Exact dimer ground states of a spin-(1, 1, ½, ½) chain with two dimers per cell

Each cell n ∈ ℤ has spins aₙ, bₙ, cₙ and dₙ of lengths 1, 1, ½ and ½ (ħ = 1), in that order. With Tₙ = aₙ + bₙ and Uₙ = cₙ + dₙ,

H = D + λV, D = Σₙ [0.5 Tₙ² + 0.5 Uₙ²], V = Σₙ [cₙ·Tₙ₊₁ + cₙ·Tₙ + aₙ₊₁·Uₙ].

Singlets on these dimers have energy 0. Bracket the range −λ₋ ≤ λ ≤ λ₊ in which no state is lower.

Bounds are rounded outwards (lower ones down, upper ones up), but values after ≈ are rounded to the nearest. Percentages come from the printed bounds.

If C is a spin, or a sum of spins, outside a dimer of total spin T, and has length at most ℓ, then −r T²/2 ≤ C·T ≤ ℓ T²/2, with r = 1 for ℓ = ½ and ℓ + 1 otherwise, the triplet being the worst case. H ≥ 0 as long as each dimer's term in D pays for its terms in λV.

For λ > 0, the terms of V, grouped by dimer, obey (cₙ₋₁ + cₙ)·Tₙ ≥ −2 Tₙ²/2 and aₙ₊₁·Uₙ ≥ −2 Uₙ²/2, so λ₊ ≥ 1/2. H is also the sum of the translates of

0.19 T₁² + 0.31 T₂² + 0.5 U₁² + λ[c₁·T₂ + c₁·T₁ + a₂·U₁],

which on a₁…b₂ first turns negative at |λ| = 0.6756 for total spin 0, 0.6199 for 1, 0.7178 for 2 and 0.8737 for 3 (and no sooner for any other), so λ₊ ≥ 0.619.

Any state with ⟨λV⟩ < 0 wins once |λ| > ⟨D⟩/|⟨V⟩|. Trial states that gained little or nothing are left out. As a product state that repeats every two cells, couple b₁ with c₁ to total spin ½, pointing up, so that ⟨b₁·c₁⟩ = −1, ⟨bᶻ₁⟩ = 2/3 and ⟨cᶻ₁⟩ = −1/6; couple d₁ + b₂ (spin 3/2) with a₂ to total spin ½, pointing up, so that ⟨d₁·a₂⟩ = −5/6, ⟨a₂·b₂⟩ = −5/3, ⟨dᶻ₁⟩ = 5/18, ⟨bᶻ₂⟩ = 5/9 and ⟨aᶻ₂⟩ = −1/3; couple c₂ + d₂ (spin 1) with a₃ to a singlet, so that, for example, ⟨c₂·a₃⟩ = −1. Per cell this has ⟨D⟩ = 109/54 and ⟨V⟩ = −65/27, so λ₊ ≤ 109/130 ≈ 0.8385. The best state of a finite run, with singlets elsewhere, gives λ₊ ≤ 0.7693 on c₁…b₂ (total spin 1), 0.7036 on c₁…d₂ (1), 0.6700 on c₁…b₃ (1) and 0.6642 on c₁…d₃ (1). Matrix-product states of bond dimension χ give λ₊ ≤ 1.0732/1.6361 ≤ 0.656 (χ = 16) and 1.0579/1.6145 ≤ 0.6553 (χ = 32). The shares printed above for a₁…b₂ are rounded, so its optimized bound below is higher. Sharing each term among its copies in a cluster, equally or optimally, gives these lower bounds on λ₊:

best cluster tried of each length | equal shares | optimized | short of 0.6553 by | time
c₁…c₂ | 0.577 | 0.577 | 12% | 0.04 s
a₁…b₂ | 0.570 | 0.621 | 5.2% | 0.06 s
a₁…c₂ | 0.474 | 0.625 | 4.6% | 0.1 s
c₁…b₃ | 0.545 | 0.637 | 2.8% | 0.3 s
c₁…c₃ | 0.577 | 0.638 | 2.6% | 0.8 s
c₁…d₃ | 0.538 | 0.638 | 2.6% | 3 s

So 0.638 ≤ λ₊ ≤ 0.6553. The lower bound comes from the row c₁…c₃, and the upper from the state with χ = 32, by separate certificates that are not printed.

For λ < 0, the terms of −V, grouped by dimer, obey −(cₙ₋₁ + cₙ)·Tₙ ≥ −Tₙ²/2 and −aₙ₊₁·Uₙ ≥ −Uₙ²/2, so λ₋ ≥ 1. H is also the sum of the translates of

0.5 T₂² + 0.5 U₁² + λ[c₁·T₂ + c₂·T₂ + a₂·U₁],

which on c₁…c₂ first turns negative at |λ| = 1.6431 for total spin ½, 1.0262 for 3/2, 1.1244 for 5/2 and 1.3333 for 7/2, so λ₋ ≥ 1.026.

As a product state that repeats every cell, couple d₁ + a₂ (spin 3/2) with b₂ to total spin ½, pointing up, so that ⟨d₁·b₂⟩ = −5/6, ⟨a₂·b₂⟩ = −5/3, ⟨dᶻ₁⟩ = 5/18, ⟨aᶻ₂⟩ = 5/9 and ⟨bᶻ₂⟩ = −1/3; point c₁ up. Per cell this has ⟨D⟩ = 11/9 and ⟨V⟩ = 1, so λ₋ ≤ 11/9 ≈ 1.2222. Finite runs give λ₋ ≤ 1.1684 on c₁…d₂ (total spin 1), 1.1179 on c₁…b₃ (1) and 1.1007 on c₁…d₃ (2). Matrix-product states give λ₋ ≤ 1.2978/1.2473 ≤ 1.0405 (χ = 8). Clusters give these lower bounds on λ₋:

best cluster tried of each length | equal shares | optimized | short of 1.0405 by | time
c₁…c₂ | 1.026 | 1.026 | 1.4% | 0.02 s
a₁…b₂ | 1.023 | 1.027 | 1.3% | 0.05 s
a₁…c₂ | 0.829 | 1.030 | 1.0% | 0.1 s
c₁…b₃ | 0.884 | 1.0334 | 0.68% | 0.3 s
c₁…c₃ | 1.026 | 1.0347 | 0.56% | 0.6 s
b₁…c₃ | 1.026 | 1.0347 | 0.56% | 9 s

So 1.0347 ≤ λ₋ ≤ 1.0405. The lower bound comes from the row c₁…c₃, and the upper from the state with χ = 8, by separate certificates that are not printed.